Temple and Lehmann bounds for a donor with a Gaussian central cell in the s wave

In the continuum in three dimensions, H = −½∇² + V(r) in atomic units, with V(r) = −1/r − 0.5e^(−0.25r²). Bound the lowest level E with ℓ = 0, using N-term polynomials in r times r e^(−1.25r) or in r² times r e^(−0.4r²) as reduced radial functions. Errors are relative to the binding energy.

Bounds are rounded outwards (lower ones down, upper ones up), and Temple's parameter ρ is rounded down. Errors and the gap come from the printed numbers.

Temple's bound, E ≥ ⟨H⟩ − σ²/(ρ − ⟨H⟩) with σ² = ⟨H²⟩ − ⟨H⟩², follows from (H − E)(H − ρ) ≥ 0. It needs a ρ above ⟨H⟩ and no higher than the rest of this sector's spectrum. Interval arithmetic shows V ≥ −1.43/r. That Coulomb potential, a constant plus ½[−b/r] with b = 2.86, adds ½[−b²/(2n + 2)²] to that constant for n nodes. It therefore has its second level at ½[−(2.86/4)²] ≈ −0.2556, so take ρ = −0.26. For reference, node counting gives −0.820726623 < E < −0.820726621. The tables give the N-term Ritz upper bound, that state's variance and Temple bound, and Lehmann's lower bound. Brackets give errors from the middle of the node count's interval.

For u = r e^(−1.25r), Hu/u = 0.25/r − 0.78125 − 0.5e^(−0.25r²). ⟨1/r⟩ = 5/4 = 1.25 and ⟨e^(−0.25r²)⟩ ≈ 0.690648, so ⟨H⟩ ≈ −0.814074. The square is 0.0625/r² − 0.390625/r + 0.6103515625 − 0.25e^(−0.25r²)/r + 0.78125e^(−0.25r²) + 0.25e^(−0.5r²), so ⟨H²⟩ ≈ 0.19531 − 0.48828 + 0.61035 − 0.25738 + 0.53957 + 0.13364 ≈ 0.73321 and σ² ≈ 0.07049. Temple subtracts 0.07049/0.5541 ≈ 0.1272.
With u normalized and ru added, the matrices of 1, H and H² are S ≈ [[1, 1.2], [1.2, 1.92]], H ≈ [[−0.814074, −1.0199], [−1.0199, −1.10994]] and G ≈ [[0.733211, 0.571648], [0.571648, 2.00042]]. From the unrounded entries, Ritz's equation is λ² + 0.469172λ − 0.284630 ≈ 0. Lehmann's bound, the best Temple bound in the span, is the root below ρ of det(G − ρH − λ(H − ρS)), here λ² − 5.11968λ − 4.90936 ≈ 0.
N | Ritz | its σ² | its Temple bound | Lehmann
1 | −0.8140 (0.82%) | 0.0705 | −0.942 (15%) | −0.942 (15%)
2 | −0.8173 (0.42%) | 0.0256 | −0.864 (5.3%) | −0.8258 (0.62%)
3 | −0.820479 (0.030%) | 0.000635 | −0.82162 (0.11%) | −0.82120 (0.058%)
4 | −0.820696 (0.0037%) | 0.00118 | −0.8229 (0.26%) | −0.82120 (0.058%)
6 | −0.8207199 (0.00082%) | 0.000111 | −0.82092 (0.024%) | −0.820747 (0.0025%)
8 | −0.82072643 (0.000023%) | 0.0000163 | −0.820756 (0.0036%) | −0.8207311 (0.00055%)
At N = 8 (1.6 s), the Ritz state's innermost 1% of probability carries 87% of σ², and its outermost 1% carries under 1%. The node count's ρ = −0.156 would take Lehmann's bound to −0.8207298 (0.00039%).

For u = r e^(−0.4r²), Hu/u = −1/r + 1.2 − 0.32r² − 0.5e^(−0.25r²). ⟨1/r⟩ = 0.8√5/√π ≈ 1.009253, ⟨r²⟩ = 15/8 = 1.875 and ⟨e^(−0.25r²)⟩ = 64√21/441 ≈ 0.6650450, so ⟨H⟩ ≈ −0.741776. The square is 1/r² − 2.4/r + 1.44 + 0.64r − 0.768r² + 0.1024r⁴ + e^(−0.25r²)/r − 1.2e^(−0.25r²) + 0.32r²e^(−0.25r²) + 0.25e^(−0.5r²), so ⟨H²⟩ ≈ 1.6000 − 2.4222 + 1.4400 + 0.8074 − 1.4400 + 0.6000 + 0.7690 − 0.7981 + 0.3040 + 0.1207 ≈ 0.9808 and σ² ≈ 0.4306. Temple subtracts 0.4306/0.4818 ≈ 0.8937.
Adding r²u gives S ≈ [[1, 1.875], [1.875, 5.85938]], H ≈ [[−0.741776, −1.3616], [−1.3616, −1.70682]] and G ≈ [[0.980803, 1.31789], [1.31789, 3.45951]]. From the unrounded entries, Ritz's equation is λ² + 0.404124λ − 0.250826 ≈ 0. Lehmann's is λ² + 0.129700λ − 2.14174 ≈ 0.
N | Ritz | its σ² | its Temple bound | Lehmann
1 | −0.7417 (9.6%) | 0.4306 | −1.636 (99%) | −1.636 (99%)
2 | −0.742 (9.6%) | 0.442 | −1.660 (102%) | −1.530 (86%)
3 | −0.787 (4.1%) | 0.4086 | −1.563 (90%) | −1.313 (60%)
4 | −0.790 (3.7%) | 0.4197 | −1.582 (93%) | −1.296 (58%)
6 | −0.802 (2.3%) | 0.405 | −1.550 (89%) | −1.219 (49%)
8 | −0.808 (1.6%) | 0.390 | −1.520 (85%) | −1.181 (44%)
At N = 8 (70 ms), the Ritz state's innermost 1% of probability carries 82% of σ², and its outermost 1% carries 1%.

With ρ = −0.26, the tables give at best −0.8207311 ≤ E ≤ −0.82072643, a gap of 0.00057%.